Positive kernels for the spin-½ chain with XX couplings (3/4)^(r − 1) and short-range Ising bonds

Each site n ∈ ℤ has a spin Sₙ of length ½ (ħ = 1), and

H = Σₙ Σᵣ J(r) (SˣₙSˣₙ₊ᵣ + SʸₙSʸₙ₊ᵣ) + Σₙ [SᶻₙSᶻₙ₊₁],

with J(r) = (3/4)^(r − 1) for every r ≥ 1. Bound the ground-state energy per site, e, with no cut-off on the range.

Bounds are rounded outwards (lower ones down, upper ones up), and each term of a lower bound, such as the self-energy, is rounded down. Gaps and percentages come from the printed numbers.

For a block of ℓ adjacent spins with total spin T, let Q(ℓ) = (Tˣ)² + (Tʸ)² ≥ 0. Summed over positions, it holds each pair at distance r < ℓ with weight 2(ℓ − r), and each [(Sˣₙ)² + (Sʸₙ)²] with weight ℓ. Since J = 1, 3/4, 9/16, 27/64, 81/256, 243/1024, … is convex, the numbers a(ℓ) = [J(ℓ − 1) − 2J(ℓ) + J(ℓ + 1)]/2 are positive: a(4) = 9/512, a(5) = 27/2048, a(6) = 81/8192, a(7) ≈ 0.00742, …. Per site, the sum of a(ℓ)Q(ℓ) over ℓ ≥ 4 is ½G(0) [(Sˣₙ)² + (Sʸₙ)²] + Σᵣ G(r) [SˣₙSˣₙ₊ᵣ + SʸₙSʸₙ₊ᵣ], where G equals J for r ≥ 3 and continues inwards along a straight line, G(2) = 45/64, G(1) = 27/32 and G(0) = 63/64. G is called a positive kernel because this operator is nonnegative. Odd blocks have half-integer spin and Q ≥ 1/2, so it is even at least (1/2)[a(5) + a(7) + …] ≥ 0.0150.

Taking that operator out of H leaves J − G = 5/32 at r = 1 and 3/64 at r = 2, the short-range terms, and the self-energy −(63/128) [(Sˣₙ)² + (Sʸₙ)²] = −63/256. Apart from that constant, this is the sum of the translates of

K = (5/64) (Sˣ₁Sˣ₂ + Sʸ₁Sʸ₂ + Sˣ₂Sˣ₃ + Sʸ₂Sʸ₃) + (3/64) (Sˣ₁Sˣ₃ + Sʸ₁Sʸ₃) + (1/2) (Sᶻ₁Sᶻ₂ + Sᶻ₂Sᶻ₃),

and so at least K's lowest level per site. The sectors of K begin at −(29 + 5√57)/256 ≈ −0.26074 for total Sᶻ = ±½ (3 states) and 0.25 for ±3/2 (1). So e ≥ −0.2608 − 0.2461 + 0.015 = −0.4919.

A matrix-product state of bond dimension 24, with blocks of over 49 spins bounded piecewise by Cauchy–Schwarz, gives e ≤ −0.404. It has ⟨Q(4)⟩ = 0.63, ⟨Q(5)⟩ = 0.71, ⟨Q(6)⟩ = 0.72, ⟨Q(7)⟩ = 0.78 and ⟨Q(12)⟩ = 0.96. Its Σ a(ℓ)[⟨Q(ℓ)⟩ − min Q(ℓ)] over 4 ≤ ℓ ≤ 49 is 0.039, which is 44% of the gap from −0.404 down to −0.4919.

Using only blocks with ℓ ≥ 6 gives G(0), …, G(4) ≈ 0.7119, 0.6328, 0.5537, 0.4746, 0.3955, so J − G ≈ 0.3672, 0.1963, 0.0879, 0.0264. Sharing each remaining term unevenly among its copies on five spins gives

K = 0.05 (Sˣ₁Sˣ₂ + Sʸ₁Sʸ₂) + 0.1336 (Sˣ₂Sˣ₃ + Sʸ₂Sʸ₃) + 0.1336 (Sˣ₃Sˣ₄ + Sʸ₃Sʸ₄) + 0.05 (Sˣ₄Sˣ₅ + Sʸ₄Sʸ₅) + 0.1963 (Sˣ₂Sˣ₄ + Sʸ₂Sʸ₄) + 0.04395 (Sˣ₁Sˣ₄ + Sʸ₁Sʸ₄) + 0.04395 (Sˣ₂Sˣ₅ + Sʸ₂Sʸ₅) + 0.0264 (Sˣ₁Sˣ₅ + Sʸ₁Sʸ₅) + 0.15 Sᶻ₁Sᶻ₂ + 0.35 Sᶻ₂Sᶻ₃ + 0.35 Sᶻ₃Sᶻ₄ + 0.15 Sᶻ₄Sᶻ₅.

The sectors of K begin at −0.28605 for total Sᶻ = ±½, −0.139 for ±3/2 and 0.25 for ±5/2. So e ≥ −0.2861 − 0.1780 (self-energy) + 0.0084 (odd blocks) − 0.0001 (rounding of the couplings) = −0.4558.

Below, couplings that fit in a cluster are bounded by minimizing over density matrices with equal left and right marginals. The longer ones are each set to their least value, −0.5 J(r), or absorbed in a kernel that equals J at those distances. It is the straight line, or an optimized one that may hold any squares of weighted sums of 25 adjacent spins and reweight the odd blocks. A gap is the distance to −0.404 as a fraction of |e| ≈ 0.404.

spins | ΣJ beyond the cluster | bond by bond | gap | straight line | gap | optimized | gap | its time
3 | 2.3 | −1.535 | 280% | −0.4918 | 22% | −0.475 | 18% | 0.1 s
4 | 1.7 | −1.416 | 250% | −0.479 | 19% | −0.471 | 17% | 0.1 s
5 | 1.3 | −1.058 | 162% | −0.4552 | 13% | −0.445 | 10% | 0.1 s
6 | 0.95 | −0.975 | 141% | −0.449 | 11% | −0.444 | 9.9% | 0.1 s
7 | 0.71 | −0.775 | 92% | −0.435 | 7.7% | −0.430 | 6.4% | 0.3 s
8 | 0.53 | −0.728 | 80% | −0.432 | 6.9% | −0.429 | 6.2% | 3 s

Altogether −0.429 ≤ e ≤ −0.404. The lower bound comes from the table's optimized entry for eight spins, by a separate certificate that is not printed. On eight spins the optimized kernel leaves a gap of 0.025, 13 times smaller than the 0.324 from bounding far bonds one by one. The kernels there, and the uncertified means of SˣₙSˣₙ₊ᵣ + SʸₙSʸₙ₊ᵣ, are:

r | J | straight-line G | optimized G | mean with the optimized G | in the trial state
0 | – | 0.40 | 0.38 | – | –
1 | 1.0 | 0.37 | 0.36 | −0.240 | −0.256
2 | 0.75 | 0.33 | 0.33 | 0.066 | 0.071
3 | 0.56 | 0.30 | 0.30 | −0.070 | −0.061
4 | 0.42 | 0.27 | 0.27 | 0.048 | 0.035
5 | 0.32 | 0.23 | 0.24 | −0.070 | −0.030
6 | 0.24 | 0.20 | 0.21 | 0.066 | 0.021
7 | 0.18 | 0.17 | 0.17 | −0.240 | −0.018